Weighted clusters for the spin-1/2 Heisenberg model on the square-kagome lattice with centred triangles, J = (1, 0.5, 0.4, 0.5)

Spins 1/2 sit on the infinite square-kagome lattice with centred triangles. Its 2D cell has ten sites (A1, A2, B1 to B4, C1 to C4), and B3(0,−1) is B3 shifted by (0,−1) cells. Each cell's 24 bonds form four symmetry classes:
class 1, J₁ = 1: A1–B1, A1–B2, A1–B3(0,−1), A1–B4(0,−1), A2–B1(1,0), A2–B2, A2–B3, A2–B4(1,0) (making a connected net)
class 2, J₂ = 0.5: B1–B2, B1–B4, B2–B3, B3–B4 (making squares)
class 3, J₃ = 0.4: A1–C1, A1–C2(0,−1), A2–C3(1,0), A2–C4 (spokes, making three-site paths)
class 4, J₄ = 0.5: B1–C1, B1–C3, B2–C1, B2–C4, B3–C2, B3–C4, B4–C2, B4–C3 (spokes, making octagons)
H = Σ J Sᵢ·Sⱼ counts each bond once, with ħ = 1. Bound the ground-state energy per site, e.

Bounds are rounded outwards (lower ones down, upper ones up). Unless stated otherwise, gaps and percentages come from the printed numbers.

Let c₁, c₂, c₃, c₄ be the means of ⟨S·S⟩ over each class. Then e = 0.8 c₁ + 0.2 c₂ + 0.16 c₃ + 0.4 c₄. Adding angular momenta shows 2c₁ + 2c₄ ≥ −3/2 on a four-arm star (B1, A1, C1, C3, A2(−1,0)), 2c₁ + c₂ ≥ −3/4 on a triangle (A1, B1, B2) and c₁ + c₃ + c₄ ≥ −3/4 on a triangle (A1, B1, C1). Multiplying by 0.12, 0.2 and 0.16 and summing gives e ≥ −0.4500.

Any state bounds e from above. These repeat a unit along the given cell vectors, perhaps with commuting or disjoint gates on top, so that interval arithmetic can evaluate them on the infinite lattice.
optimized unit | repeated by | e ≤
ten unentangled spins | (1,0) (0,1) | −0.21 + 10⁻⁶
ten spins with 24 commuting gates exp(−iθSᶻSᶻ), one a bond, in local axes | (1,0) (0,1) | −0.3160
one 10-site cluster | (1,0) (0,1) | −0.3011
two 10-site clusters joined by four 4-site gates | (1,0) (0,2) | −0.3321

For Anderson's cluster bound, spread one cell's total couplings, 8 for c₁, 2 for c₂, 1.6 for c₃ and 4 for c₄, over the matching terms in a cluster, to make an operator W. Averaged over its symmetry copies, ⟨W⟩ = 10e in the ground state, so e ≥ λ/10 for its lowest eigenvalue λ. The weights can be tuned, and other terms added with weights that cancel over equivalent places, since neither changes that average. These are six of 48 clusters tried with tuned weights, each the best trade-off of bound and simplicity in its size range, except IV, picked as a weaker contrast:
I, a triangle with three of its seven neighbours: A1, B1, C1, B2, C3, A2(−1,0)
II, a triangle with five of its seven neighbours: A1, B1, C1, B2, C3, B4, A2(−1,0), B4(0,−1)
III, B1 with its six neighbours and four further sites: B1, C1, C3, B2, B4, A1, A2(−1,0), B2(−1,0), B4(0,−1), B3(−1,0), B3(0,−1)
IV, a class-2 square with its eight neighbours: B1, B2, B3, B4, C1, C2, C3, C4, A1, A2, A1(0,1), A2(−1,0)
V, C1 with its three neighbours and nine further sites: C1, A1, C2(0,−1), B1, B2, B3, B4, C3, C4, A2, A2(−1,0), B3(0,−1), B4(0,−1)
VI, a triangle with nine of its ten neighbours and two further sites: A1, B1, B2, C2(0,−1), B3, B4, C3, C4, A2, A2(−1,0), C2, B3(0,−1), B4(0,−1), A1(0,1)

The table has certified lower bounds on e, with the number of free weights in brackets. The gap is from a row's best bound to the best trial state's energy, relative to that energy's magnitude, 0.3321.
cluster | sites | bonds by class | equal weights | tuned weights | added pair terms | added four-site terms | gap | seconds
I | 6 | 3+1+2+3 | −0.4337 | −0.3859 (5) | −0.3845 (6) | −0.3843 (13) | 16% | 0.1
II | 8 | 5+2+2+4 | −0.4390 | −0.3756 (9) | −0.3753 (12) | −0.3750 (61) | 13% | 0.4
III | 11 | 8+4+2+4 | −0.3914 | −0.3560 (5) | −0.3531 (8) | −0.3521 (31) | 6.0% | 0.8
IV | 12 | 8+4+4+8 | −0.3745 | none free | none free | none free | 13% | 0.1
V | 13 | 8+5+4+8 | −0.4228 | −0.3548 (11) | −0.3536 (17) | not run | 6.5% | 2
VI | 14 | 10+5+4+8 | −0.3916 | −0.3587 (12) | −0.3552 (22) | not run | 7.0% | 4
On III, tuned weights close 60% of the gap from −0.3914, added pair terms 4.9% and added four-site terms 1.7%. The 11 sites of III beat the 12 of IV by 0.0224.

Number the sites of V from 1 to 13. Each row's terms share its weight evenly.
for | terms | equal weight | mean in a ground state of that W | tuned weight
c₁ | 2–4, 2–5 | 2 | −0.199 | 3.988
c₁ | 2–12, 2–13 | 2 | −0.443 | 2.147
c₁ | 4–11, 5–10 | 2 | −0.412 | 1.669
c₁ | 6–10, 7–11 | 2 | −0.540 | 0.196
c₂ | 4–5 | 0.4 | 0.036 | 0.702
c₂ | 4–7, 5–6 | 0.8 | 0.219 | 0.611
c₂ | 6–7 | 0.4 | −0.086 | 0.002
c₂ | 12–13 | 0.4 | 0.250 | 0.685
c₃ | 1–2 | 0.4 | 0.059 | 1.117
c₃ | 2–3 | 0.4 | 0.231 | −0.132
c₃ | 8–11, 9–10 | 0.8 | 0.240 | 0.615
c₄ | 1–4, 1–5 | 1 | −0.224 | 1.992
c₄ | 3–12, 3–13 | 1 | −0.498 | 0.141
c₄ | 4–8, 5–9 | 1 | −0.445 | 1.671
c₄ | 6–9, 7–8 | 1 | −0.434 | 0.196
Equal weights let c₁ be −0.540 on 6–10 but −0.199 on the equivalent 2–4. Tuning gives these two terms the weights 0.098 and 2.0, and both means become −0.348 in a mixture of the tuned W's lowest states. For total Sᶻ = 1/2, 3/2, 5/2, 7/2, 9/2, W's lowest levels are −3.5481, −3.5481, −3.5478, −3.5220, −2.6572, and no other sector goes below the least of them. With these rounded weights, interval Cholesky factorization proves W ≥ −3.5482, so e ≥ −0.3549. The table's −0.3548 comes from a separate certificate, with the weights tuned to seven decimals.

That optimum still tells apart operators that the lattice makes equivalent. Added terms equalize the sets (a) and (b) in turn, each the best of up to four tried, using three of the six further free weights.
set | added terms | mean just before its turn | weight
(a) | S·S on 1–6, 1–7 | −0.224 | −0.21
(a) | S·S on 4–9, 5–8 | −0.137 | 0.241
(a) | S·S on 6–8, 7–9 | −0.183 | −0.031
(b) | S·S on 1–12, 1–13 | −0.176 | −0.227
(b) | S·S on 3–4, 3–5 | −0.156 | 0.227
The 15 earlier weights are now 4.012, 2.212, 1.63, 0.146, 1.137, 0.19, 0.003, 0.67, 0.724, 0.235, 0.641, 1.98, 0.222, 1.629, 0.169. With this rounding, W ≥ −3.5368, so e ≥ −0.3537, a gain of 0.0012. With unrounded weights, the two steps bring 78% and 22% of the gain. The table's −0.3536 comes from a separate certificate, with all 17 free weights tuned to seven decimals.

The best lower bound is the table's entry for III with added four-site terms, whose certificate isn't printed. So −0.3521 ≤ e ≤ −0.3321, which is 0.1221 to 0.1421 below the unentangled state's −0.21. Diagonalizing 20 sites with periods (1,1) (1,−1) gives an uncertified −0.3447.
uncertified mean | optimum of cluster III | best trial state | difference × coefficient in e
c₁ | −0.3427 | −0.3246 | 0.0145
c₂ | 0.1750 | 0.1766 | 0.0003
c₃ | 0.2098 | 0.2096 | −0.00003
c₄ | −0.3662 | −0.3533 | 0.0052
The last column adds up to 0.0200, which is cluster III's gap.

Retuning cluster V, without added terms, at other values of J₃ gives these bounds, beside its uncertified means:
J₃ | e ≥ | c₁ | c₂ | c₃ | c₄
−0.2 | −0.4054 | −0.35 | 0.18 | 0.23 | −0.36
0 | −0.3874 | −0.35 | 0.17 | 0.22 | −0.36
0.2 | −0.3704 | −0.35 | 0.17 | 0.21 | −0.36
0.6 | −0.3423 | −0.34 | 0.15 | 0.13 | −0.33
0.8 | −0.3346 | −0.31 | 0.09 | 0.05 | −0.31
1.2 | −0.3628 | −0.07 | −0.41 | −0.41 | −0.06
Used as a trial state at another J₃, the original ground state has energy e + (0.4 c₃)(J₃ − 0.4), which can't be below that row's bound. Since e ≤ −0.3321, J₃ = 0.8 gives c₃ ≥ (−0.3346 + 0.3321)/0.16 ≥ −0.016.